A few dressed operators in place of all of T1 and T2: two empty orbitals and three lone pairs of hydroxyacetone with its C2–O3 bond stretched to 2.50 Å

Hydroxyacetone (C₃H₆O₂, SMILES CC(=O)CO, with its heavy atoms numbered from the left), with its C2–O3 bond stretched from 1.21 to 2.50 Å. We keep 6 electrons in 5 localized RHF/6-31G orbitals, and freeze the other 34. Filled in the mean field: 1 = p(O3), 2 = p′(O3), 3 = sp(C2). Empty: 4 = p′′(O3), 5 = p(C2).

H = Σ h_pq E_pq + ½ Σ (pq|rs)(E_pq E_rs − δ_qr E_ps), where E_pq = a_p†a_q + b_p†b_q, and a and b annihilate up and down electrons. Our bounds are for this finite model, defined by these rounded integrals, with h_pq = h_qp, (pq|rs) = (qp|rs) = (rs|pq) and all others zero. All energies are in millihartree.
h11 = −3231, h22 = −3236, h33 = −2200, h44 = −3164, h55 = −1636, h13 = 3, h25 = 55, h34 = −335
(11|11) = 786, (11|22) = 710, (11|33) = 280, (11|44) = 684, (11|55) = 202, (22|22) = 792, (22|33) = 280, (22|44) = 686, (22|55) = 202, (33|33) = 605, (33|44) = 332, (33|55) = 514, (44|44) = 736, (44|55) = 244, (55|55) = 603
(12|12) = 39, (13|13) = 3, (14|14) = 37, (23|23) = 3, (24|24) = 37, (25|25) = 1, (34|34) = 62, (35|35) = 65, (45|45) = 6
(11|13) = −2, (11|25) = −21, (11|34) = 111, (22|13) = −1, (22|25) = −25, (22|34) = 111, (33|13) = −1, (33|25) = 7, (33|34) = −89, (44|13) = −1, (44|25) = −19, (44|34) = 108, (55|13) = −1, (55|25) = 11, (55|34) = −94
(12|15) = −2, (13|14) = 9, (23|24) = 9, (23|35) = 4, (23|45) = −1, (24|35) = 1, (24|45) = −2, (25|34) = −7, (35|45) = −18

Can we bound the energy E of the lowest singlet to within 2 with a few well-chosen sums of cubic operators? The variational 2-RDM (two-electron reduced density matrix) lower bound, or bootstrap, is a semidefinite program. Its unknowns are the one- and two-body moments (expectation values), and it minimizes ⟨H⟩ under conditions that the true state meets. The moments that it finds, the minimizer, need not be those of any state. They can be taken real, and averaged over spin rotations and the changes of orbitals' signs that leave H unchanged. We start with the sum rules ⟨N⟩ = 6, ⟨E_pq N⟩ = 6⟨E_pq⟩ and ⟨S²⟩ = 0, and with ⟨O†O⟩ ≥ 0 for every O that removes two electrons (the P condition), adds two (Q) or moves one (G). The three-index conditions T1 and T2 are large, so we impose them only on a few chosen operators, such as eigenvectors of their matrices at the current minimizer. Each can give a separate inequality, or a row of a small matrix, which covers their combinations too. At each step we try further conditions, shortlist them by their results, and from that list keep the cheapest that meets the target, or else the cheapest that gains at least three quarters as much as the best.

For orbital 1, say, α1 = a1†a1, β1 = b1†b1, α1′ = 1 − α1, n1 = E11, m1 = 2 − n1, S1 is its spin, and z1 projects on zero occupation. A configuration lists the number of electrons in each orbital. The upper bound comes from a trial state, here the lowest singlet eigenvector, at −10200.77. Its main configurations, with their weights rounded down, are 22200 46.8%, 21111 35.4%, 21201 10.6%, 20220 2.7%, 02220 2.5%, 22002 0.62%. Numbers are computed in floating point unless they are called proved. Proved bounds are rounded outwards. Unproved energies and gains can be off by 1 in their last digit, as we round them so that they add up. Working uses the printed numbers, an expectation value given without working uses the unrounded moments, and a 0 may be a small number rounded.

Step 1. P, Q and G give −10216.31, which leaves a gap of 15.54. We show a few of the moments, rounded, in units of 10⁻³. We mostly pick ones that differ a lot from the trial state's, or that a test below depends on.
moment | meaning | trial state | minimizer
z3 | sp(C2) empty | 14 | 59
m3n4 | holes in sp(C2) times electrons in p′′(O3) | 388 | 545
m3n5 | holes in sp(C2) times electrons in p(C2) | 394 | 433
S2·S3 | spin correlation of p′(O3) and sp(C2) | −157 | −116
S4·S5 | spin correlation of p′′(O3) and p(C2) | −157 | −102
E43² | a pair from sp(C2) to p′′(O3) | −101 | −338
E53² | a pair from sp(C2) to p(C2) | −124 | −162
Against the trial state, the minimizer changes the terms of H that move no electrons by −1.5. Among the others, it saves most on moving a pair from sp(C2) to p′′(O3) (−14.7).
With K = n4 + n5 electrons excited, ⟨K(K − 1)⟩/⟨K⟩ would be 1 for double excitations alone. It is 0.91 in the trial state and 1.21 in the minimizer, whose excitations come in larger bunches.

Erdahl's T1 condition is ⟨O†O + OO†⟩ ≥ 0 for any sum O of products of three annihilators. The three-body terms cancel. T2 is like T1, but for products of a creator followed by two annihilators.
We count one eigenvector for each spin multiplet, and mark the quartets with a star. T1's lowest eigenvalues are −64, −45, −38, −29, −14, −13, −7.0, −5.4. T2's lowest eigenvalues are −90, −88, −80, −69, −64*, −63, −60, −57, −53*, −50, −44. The lowest eigenvector of T2 begins 0.39 a2†b5a3 + 0.36 a3†b2a2 − 0.34 b3†b5b2 − 0.28 a2†a5b3 + 0.26 a4†b5a5. These terms carry 54% of its weight, and on their own give ⟨O†O + OO†⟩ = −11.

To find the numbered tests, we scan thousands of simple three-index inequalities at the minimizer, and pick a few that it breaks, favouring short ones with a large estimated gain.

(1) This tests the amplitude for moving an electron from sp(C2) to p′′(O3) with the T1 operators u = a3a4b5, v = b3a4a5 and w = a3b3a5, writing (u,v) for ⟨u†v + vu†⟩.
(u,u) = ⟨α3α4β5 + α3′α4′β5′⟩ = ⟨α3′ − α3′α4 − α3′β5 + α4β5⟩ = 201 − 201 − 136 + 148 = 12
(v,v) = ⟨β3α4α5 + β3′α4′α5′⟩ = ⟨β3′ − β3′α4 − β3′α5 + α4α5⟩ = 201 − 72 − 136 + 80 = 73
(w,w) = ⟨α3β3α5 + α3′β3′α5′⟩ = ⟨α5 + α3′β3′ − α3′α5 − β3′α5⟩ = 221 + 59 − 80 − 136 = 64
(u,v) = ⟨−a3†b5†b3a5⟩ = 56
(u,w) = ⟨−a4†b5†b3a5⟩ = −28
(v,w) = ⟨a4†a3β3′ − a4†a3α5⟩ = −57 − 21 = −78
For O = 3u − 3v − w, (O,O) = 9(12) + 9(73) + 64 − 18(56) − 6(−28) + 6(−78) = −479, which is impossible. The trial state gives 27.4.

T2′ extends T2 by letting each of its two squares add its own single annihilators, on any of the same orbitals, to O. Braces limit O to some orbitals. Three sets in braces give the orbitals for each of O's three factors. Eigenvectors halfway to the trial state are taken at the mean of its moments and the minimizer's. Hastings's perturbative operators are [T, a_p] for empty p and [T†, a_p] for filled p, where T = ½ Σ (pi|qj) E_pi E_qj/(ε_i + ε_j − ε_p − ε_q), over filled i, j and empty p, q, has the double excitations of first-order perturbation theory, and ε is the diagonal of the Fock matrix.
A condition's cost is its number of Lagrange multipliers: one for an equation or inequality, and r(r + 1)/2 for each spin block with r rows, which makes 1000 for P, Q and G. Its gain is the rise in the bound when we add it and solve again.
condition | cost | gain
lowest T1 eigenvector | 1 | 2.99
T1 on {3}{5}{3,4} | 7 | 1.36
8 lowest T1 eigenvectors as separate inequalities | 8 | 3.74
9 lowest T2 eigenvectors as separate inequalities | 9 | 3.44
5 lowest T1 eigenvectors halfway to the trial state as one matrix | 15 | 4.94
18 lowest T2 eigenvectors as separate inequalities | 18 | 4.27
9 lowest T2 eigenvectors as one matrix | 31 | 4.42
9 lowest T2 eigenvectors halfway to the trial state as one matrix | 31 | 5.05
8 lowest T1 eigenvectors as one matrix | 36 | 4.33
T2′ on the commutators [H, a_p] | 120 | 0.06
T2′ on the perturbative operators | 120 | 0.00
T1 on {2,3,4,5} | 220 | 6.53
We keep the 5 lowest T1 eigenvectors halfway to the trial state as one matrix, and the gap falls to 10.60.

Step 2. The unit is now 10⁻⁴.
moment | meaning | trial state | minimizer
n5 | electrons in p(C2) | 4803 | 4110
m1m3 | holes in p(O3) times holes in sp(C2) | 20 | 1191
m1n5 | holes in p(O3) times electrons in p(C2) | 23 | 1159
m3n4 | holes in sp(C2) times electrons in p′′(O3) | 3883 | 5051
E43² | a pair from sp(C2) to p′′(O3) | −1006 | −2353
⟨K(K − 1)⟩/⟨K⟩ is 1.14, against 0.91 in the trial state.

T1's lowest eigenvalues are −410, −168, −125, −95, −63, −54, −39, −21. T2's lowest eigenvalues are −486, −415, −386, −379, −320, −302, −299*, −266*, −250, −249, −244*. The lowest eigenvector of T2 begins 0.69 a5†b4a4 − 0.33 a2†b4a4 − 0.22 b4†b4b2 − 0.20 a4†a4b2 − 0.19 a2†b2a2. These terms carry 71% of its weight, and on their own give ⟨O†O + OO†⟩ = 314, so the small terms are what makes it negative.

(2) This tests the amplitude for moving an electron from sp(C2) to p′′(O3) with the T1 operators u = a3b3a5, v = b3a4a5 and w = a3a4b5.
(u,u) = ⟨α3β3α5 + α3′β3′α5′⟩ = ⟨α5 + α3′β3′ − α3′α5 − β3′α5⟩ = 2055 + 333 − 700 − 1186 = 502
(v,v) = ⟨β3α4α5 + β3′α4′α5′⟩ = ⟨β3′ − β3′α4 − β3′α5 + α4α5⟩ = 1909 − 633 − 1186 + 683 = 773
(w,w) = ⟨α3α4β5 + α3′α4′β5′⟩ = ⟨α3′ − α3′α4 − α3′β5 + α4β5⟩ = 1909 − 1892 − 1186 + 1500 = 331
(u,v) = ⟨a4†a3β3′ − a4†a3α5⟩ = −420 − 271 = −691
(u,w) = ⟨−a4†b5†b3a5⟩ = −324
(v,w) = ⟨−a3†b5†b3a5⟩ = 486
For O = 3u + 3v − w, (O,O) = 9(502) + 9(773) + 331 + 18(−691) − 6(−324) − 6(486) = −1604, which is impossible. The trial state gives 1530. Mixing in 1604/3134 ≈ 51% of the trial state would repair it, so alone it can close at most that much of the gap.

To search for good orbitals for a type of condition, we estimate the gains of many choices, solve with up to three of the most promising, and list the best. Other candidates may just take the orbitals of a numbered test. In all we solve with 11 conditions, and list 10.
condition | cost | gain
(2) alone | 1 | 0.39
8 lowest T1 eigenvectors as separate inequalities | 8 | 1.13
9 lowest T2 eigenvectors as separate inequalities | 9 | 0.98
4 lowest T1 eigenvectors halfway to the trial state as one matrix | 10 | 1.10
18 lowest T2 eigenvectors as separate inequalities | 18 | 1.32
9 lowest T2 eigenvectors halfway to the trial state as one matrix | 27 | 1.08
9 lowest T2 eigenvectors as one matrix | 31 | 1.09
8 lowest T1 eigenvectors as one matrix | 36 | 1.36
8 lowest T1 eigenvectors in one matrix with those kept | 91 | 2.22
T2 on {1,3,4}†{3}{1,4} | 99 | 0.34
We keep the 8 lowest T1 eigenvectors in one matrix with those kept, and the gap falls to 8.38.

Step 3.
moment | meaning | trial state | minimizer
m1m3 | holes in p(O3) times holes in sp(C2) | 20 | 819
m1n5 | holes in p(O3) times electrons in p(C2) | 23 | 911
m3n4 | holes in sp(C2) times electrons in p′′(O3) | 3883 | 4978
E43 | an electron from sp(C2) to p′′(O3) | 2537 | 2975
E41² | a pair from p(O3) to p′′(O3) | −2264 | −3068
⟨K(K − 1)⟩/⟨K⟩ is 1.06, against 0.91 in the trial state.

T1's lowest eigenvalues are −119, −64, −26, −25, −13, −7.9. T2's lowest eigenvalues are −275, −251, −240, −228, −211, −181*, −169*, −146, −129, −127, −123*. The lowest eigenvector of T2 begins 0.52 a1†b1a1 + 0.34 a1†b4a4 + 0.33 b4†b4b1 + 0.32 a4†a4b1 + 0.31 a3†a3b1. These terms carry 69% of its weight, and on their own give ⟨O†O + OO†⟩ = 132.

(3) This tests the amplitude for moving a pair from p(O3) to p′′(O3) with the T2 operators u = b1†a3a4, v = b2†a1a5 and w = b4†a1a3.
(u,u) = ⟨β1′α3α4 + β1α3′α4′⟩ = ⟨α3′ − β1′α3′ + β1′α4 − α3′α4⟩ = 2039 − 184 + 426 − 1963 = 318
(v,v) = ⟨α1β2′α5 + α1′β2α5′⟩ = ⟨α1′ − α1′β2′ − α1′α5 + β2′α5⟩ = 463 − 2 − 245 + 130 = 346
(w,w) = ⟨α1α3β4′ + α1′α3′β4⟩ = ⟨1 − α1′ − α3′ − β4 + α1′α3′ + α1′β4 + α3′β4⟩ = 10000 − 463 − 2039 − 2631 + 226 + 426 + 526 = 6045
(u,v) = 0
(u,w) = ⟨a4†b4†b1a1⟩ = −1534
(v,w) = ⟨−a5†b4†b2a3⟩ = −711
For O = 7u + 3v + 2w, (O,O) = 49(318) + 9(346) + 4(6045) + 42(0) + 28(−1534) + 12(−711) = −8608, which is impossible. The trial state gives 10631.

We solve with 11 conditions, and list 10.
condition | cost | gain
lowest T1 eigenvector | 1 | 0.15
lowest T2 eigenvector | 1 | 0.29
6 lowest T1 eigenvectors as separate inequalities | 6 | 0.16
(3) with any coefficients | 6 | 0.14
9 lowest T2 eigenvectors as separate inequalities | 9 | 0.33
6 lowest T1 eigenvectors as one matrix | 21 | 0.18
9 lowest T2 eigenvectors halfway to the trial state as one matrix | 27 | 0.55
9 lowest T2 eigenvectors as one matrix | 31 | 0.37
T2 on {1,3,4}†{3}{1,3,4} | 141 | 0.08
6 lowest T1 eigenvectors in one matrix with those kept | 190 | 0.44
We keep the 9 lowest T2 eigenvectors halfway to the trial state as one matrix, and the gap falls to 7.83.

Step 4.
moment | meaning | trial state | minimizer
m1 | holes in p(O3) | 524 | 1403
m3n4 | holes in sp(C2) times electrons in p′′(O3) | 3883 | 4482
S2·S3 | spin correlation of p′(O3) and sp(C2) | −1570 | −880
S4·S5 | spin correlation of p′′(O3) and p(C2) | −1570 | −1080
E43 | an electron from sp(C2) to p′′(O3) | 2537 | 2984
Against the trial state, the minimizer changes the terms of H that move no electrons by +8.7. Among the others, it saves most on moving an electron from sp(C2) to p′′(O3) (−12.8), then a pair from sp(C2) to p′′(O3) (−5.5).

T1's lowest eigenvalues are −77, −46, −16, −5.8. T2's lowest eigenvalues are −207, −191, −153, −134*, −127, −108*, −98, −76, −67, −56*, −51*. The lowest eigenvector of T2 begins 0.51 a2†b5a3 − 0.37 b3†b5b2 − 0.34 a2†a5b3 + 0.26 a3†b3a3 − 0.24 a5†b5a3. These terms carry 64% of its weight, and on their own give ⟨O†O + OO†⟩ = 904.

(4) This tests the spins and occupations of sp(C2), p′′(O3) and p(C2) with the T1 operators u = a3a4b5, v = b3a4a5 and w = a2b2a5.
(u,u) = ⟨α3α4β5 + α3′α4′β5′⟩ = ⟨α3′ − α3′α4 − α3′β5 + α4β5⟩ = 1967 − 1887 − 1214 + 1349 = 215
(v,v) = ⟨β3α4α5 + β3′α4′α5′⟩ = ⟨β3′ − β3′α4 − β3′α5 + α4α5⟩ = 1967 − 354 − 1214 + 629 = 1028
(w,w) = ⟨α2β2α5 + α2′β2′α5′⟩ = ⟨α5 + α2′β2′ − α2′α5 − β2′α5⟩ = 2247 + 188 − 1911 − 138 = 386
(u,v) = ⟨−a3†b5†b3a5⟩ = 509
(u,w) = 0
(v,w) = ⟨−a4†b3†b2a2⟩ = −103
For O = 6u − 3v − w, (O,O) = 36(215) + 9(1028) + 386 − 36(509) − 12(0) + 6(−103) = −1564, which is impossible. The trial state gives 2463. So alone it can close at most 1564/4027 ≈ 39% of the gap.

We solve with 10 conditions, and list 9.
condition | cost | gain
(4) alone | 1 | 0.11
4 lowest T1 eigenvectors as separate inequalities | 4 | 0.21
9 lowest T2 eigenvectors as separate inequalities | 9 | 0.65
4 lowest T1 eigenvectors as one matrix | 10 | 0.22
17 lowest T2 eigenvectors as separate inequalities | 17 | 0.68
9 lowest T2 eigenvectors as one matrix | 31 | 0.94
9 lowest T2 eigenvectors in one matrix with those kept | 106 | 1.21
4 lowest T1 eigenvectors in one matrix with those kept | 153 | 0.44
T2 on {3,4}†{2,5}{3,4} | 172 | 0.25
We keep the 9 lowest T2 eigenvectors as one matrix, and the gap falls to 6.89.

Step 5.
moment | meaning | trial state | minimizer
m1 | holes in p(O3) | 524 | 1255
m3n4 | holes in sp(C2) times electrons in p′′(O3) | 3883 | 4887
S1·S5 | spin correlation of p(O3) and p(C2) | 0 | −411
S3·S4 | spin correlation of sp(C2) and p′′(O3) | −1991 | −2466
E43 | an electron from sp(C2) to p′′(O3) | 2537 | 3059

T1's lowest eigenvalues are −82, −33, −26. T2's lowest eigenvalues are −130, −115, −113*, −103*, −102, −96, −72*, −64, −56, −49, −46*. The lowest eigenvector of T2 begins 0.52 a4†a5b3 − 0.47 a2†b3a3 − 0.42 a4†b5a3 − 0.23 a4†a5b4 + 0.16 a2†b4a3. These terms carry 75% of its weight, and on their own give ⟨O†O + OO†⟩ = 83.

(5) This tests the amplitude for moving a pair from p′(O3) to p′′(O3) with the T2 operators u = b2†a3a4, v = b4†a2a3 and w = b3†a2a3.
(u,u) = ⟨β2′α3α4 + β2α3′α4′⟩ = ⟨α3′ − β2′α3′ + β2′α4 − α3′α4⟩ = 156
(v,v) = ⟨α2α3β4′ + α2′α3′β4⟩ = ⟨1 − α2′ − α3′ − β4 + α2′α3′ + α2′β4 + α3′β4⟩ = 5059
(w,w) = ⟨α2α3β3′ + α2′α3′β3⟩ = ⟨β3′ + α2′α3′ − α2′β3′ − α3′β3′⟩ = 1168
(u,v) = ⟨a4†b4†b2a2⟩ = −1026
(u,w) = ⟨a4†b3†b2a2⟩ = 151
(v,w) = ⟨−b4†b3 + b4†b3α2′ + b4†b3α3′⟩ = −1208
For O = 9u + 2v + w, (O,O) = 81(156) + 4(5059) + 1168 + 36(−1026) + 18(151) + 4(−1208) = −5010, which is impossible. The trial state gives 5402. So alone it can close at most 5010/10412 ≈ 48% of the gap.

We solve with 11 conditions, and list 10.
condition | cost | gain
lowest T1 eigenvector halfway to the trial state | 1 | 0.10
(5) alone | 1 | 0.07
3 lowest T1 eigenvectors as separate inequalities | 3 | 0.18
3 lowest T1 eigenvectors as one matrix | 6 | 0.21
9 lowest T2 eigenvectors as separate inequalities | 9 | 0.20
9 lowest T2 eigenvectors halfway to the trial state as one matrix | 25 | 0.50
9 lowest T2 eigenvectors as one matrix | 27 | 0.25
T2 on {2,4}†{2,3}{3,4} | 126 | 0.07
3 lowest T1 eigenvectors in one matrix with those kept | 136 | 0.51
9 lowest T2 eigenvectors in one matrix with those kept | 226 | 0.94
We keep the 9 lowest T2 eigenvectors in one matrix with those kept, and the gap falls to 5.95.

Step 6.
moment | meaning | trial state | minimizer
S1·S3 | spin correlation of p(O3) and sp(C2) | 0 | −140
S2·S3 | spin correlation of p′(O3) and sp(C2) | −1570 | −1243
S3·S4 | spin correlation of sp(C2) and p′′(O3) | −1991 | −2523
E43 | an electron from sp(C2) to p′′(O3) | 2537 | 3055
E43² | a pair from sp(C2) to p′′(O3) | −1006 | −1321

T1's lowest eigenvalues are −37, −26, −4.6. T2's lowest eigenvalues are −71, −69*, −64, −49*, −37, −30, −27*, −23, −22, −18*, −3.1*. The lowest eigenvector of T2 begins 0.46 a5†b5a3 + 0.43 b5†b5b3 + 0.39 a2†b5a3 − 0.29 a2†a5b3 − 0.28 a3†b3a3. These terms carry 71% of its weight, and on their own give ⟨O†O + OO†⟩ = 1194.

condition | cost | gain
lowest T1 eigenvector | 1 | 0.04
3 lowest T1 eigenvectors as separate inequalities | 3 | 0.14
3 lowest T1 eigenvectors as one matrix | 6 | 0.16
9 lowest T2 eigenvectors as separate inequalities | 9 | 0.25
7 lowest T2 eigenvectors halfway to the trial state as one matrix | 16 | 0.32
9 lowest T2 eigenvectors as one matrix | 27 | 0.37
T1 on {2,5}{3,5}{2,3,4} | 130 | 0.14
3 lowest T1 eigenvectors in one matrix with those kept | 136 | 0.26
9 lowest T2 eigenvectors in one matrix with those kept | 391 | 0.87
We keep the 9 lowest T2 eigenvectors in one matrix with those kept, and the gap falls to 5.08.

We stop here, at our limit of six steps.

These six additions cost 781, and fall short of the target. Leaving out each addition in turn would lose 0.00, 0.64, 0.00, 0.00, 0.00 and 0.87. For comparison, P, Q and G would leave 7.71 with all of T1 at a cost of 875, or 4.32 with all of T2′ at a cost of 10455.

For the conditions that we kept, the Lagrange multipliers write H as a constant plus terms with nonnegative expectation values (a sum-of-squares certificate, too long to print). Rounding them and the trial state, checking in exact arithmetic and rounding the result outwards proves −10205.85 ≤ E ≤ −10200.76.
Evaluating the certificate in the trial state shows where the remaining gap is, rounded so as to add up: 0.56 in P, 0.09 in Q, 2.41 in G, 0.46 in step 2's addition and 1.56 in step 6's addition. The other conditions have under 0.01 each.